Two strictly correlated electrons in a dot of 9 squares

In the continuous plane, the density ρ is constant on unit squares, listed with their lowest corners: A (1,0) 0.1, B (2,0) 0.1, C (3,0) 0.2, D (0,1) 0.1, E (2,1) 0.2, F (3,1) 0.3, G (1,2) 0.2, H (2,2) 0.3, J (3,2) 0.5. Pairs at distance d repel with w = 1/d. V is the least mean repulsion of any plan, a joint distribution of the 2 positions with density ρ.

Bounds on V are rounded outwards (lower ones down, upper ones up). Gaps come from the printed numbers.

With ∫rρ = (5.5, 3.6) and ∫r²ρ ≈ 24.733, the mean d² of a pair is at most about 2(24.733 − 43.21/2) = 6.256, which would need a fixed centre of mass. As w is falling and convex in d², V ≥ 0.399.

A plan on cell centres becomes a continuous one, with the same distances, when all particles slide together across their cells. This one gives V ≤ 0.503:
probability | cells | d² | repulsion, rounded
0.1 | AJ | 8 | 0.354
0.1 | BJ | 5 | 0.447
0.2 | CH | 5 | 0.447
0.1 | DJ | 10 | 0.316
0.2 | EJ | 2 | 0.707
0.2 | FG | 5 | 0.447
0.1 | FH | 2 | 0.707

For a lower bound, take any plan and round each coordinate up or down at random, independently and without bias, to a mesh of spacing h. That adds a variance of h²/6 on average, so if w″ ≤ κ the repulsion rises by at most κh²/6 for each pair and axis, or κh²/3 in all. Lowering 1/d to (3c² − d²)/(2c³) for d < c makes κ = 2/c³. Whatever the plan, each cell's weight goes equally to its corners, giving node occupations m. So for any potential u on the nodes, the rounded plan costs at least the mesh bound, Σmu + min(repulsion − Σu), minimized over all their configurations. For h = 1 and c = 2.4, with an optimal u rounded:
y = 0, x = 1, 2, 3, 4: m = 0.025, 0.05, 0.075, 0.05; u = 0.037, 0.1, 0.117, 0.082
y = 1, x = 0, 1, 2, 3, 4: m = 0.025, 0.05, 0.1, 0.2, 0.125; u = 0, 0.1, 0.176, 0.264, 0.173
y = 2, x = 0, 1, 2, 3, 4: m = 0.025, 0.075, 0.175, 0.325, 0.2; u = 0.017, 0.117, 0.264, 0.309, 0.209
y = 3, x = 1, 2, 3, 4: m = 0.05, 0.125, 0.2, 0.125; u = 0.082, 0.173, 0.209, 0.17
Rounded down, Σmu is 0.4022 and the minimum is 0.007, with particles at (3, 2) and (3, 2).

Finer meshes, with upper bounds from sliding plans across cells of side h (the best of which stands for V in gap/V), give
h | nodes | c | mesh bound | κh²/3, rounded up | V ≥ | V ≤ | gap/V | time
1 | 18 | 2.4 | 0.409 | 0.049 | 0.360 | 0.503 | 31% | 0.02 s
1/2 | 54 | 2.1 | 0.439 | 0.018 | 0.421 | 0.468 | 10% | 0.03 s
1/3 | 108 | 2 | 0.4460 | 0.0093 | 0.4367 | 0.4591 | 4.9% | 0.06 s
1/4 | 180 | 1.9 | 0.4496 | 0.0061 | 0.4435 | 0.4568 | 2.9% | 0.09 s
1/6 | 378 | 1.9 | 0.4507 | 0.0027 | 0.4480 | 0.4549 | 1.5% | 0.3 s
1/8 | 648 | 1.8 | 0.4524 | 0.0018 | 0.4506 | 0.4542 | 0.79% | 0.9 s

Averages over the finest plan (uncertified):
one electron in | its partner's position | distance
A, around (1.5, 0.5) | (3.3, 2.3) | 2.6
B, around (2.5, 0.5) | (3.3, 2.6) | 2.3
C, around (3.5, 0.5) | (2.7, 2.5) | 2.2
D, around (0.5, 1.5) | (3.2, 2.0) | 2.8
E, around (2.5, 1.5) | (3.3, 2.5) | 2.0
F, around (3.5, 1.5) | (1.7, 2.5) | 2.2
G, around (1.5, 2.5) | (3.5, 1.7) | 2.2
H, around (2.5, 2.5) | (3.5, 0.8) | 2.1
J, around (3.5, 2.5) | (2.1, 1.1) | 2.2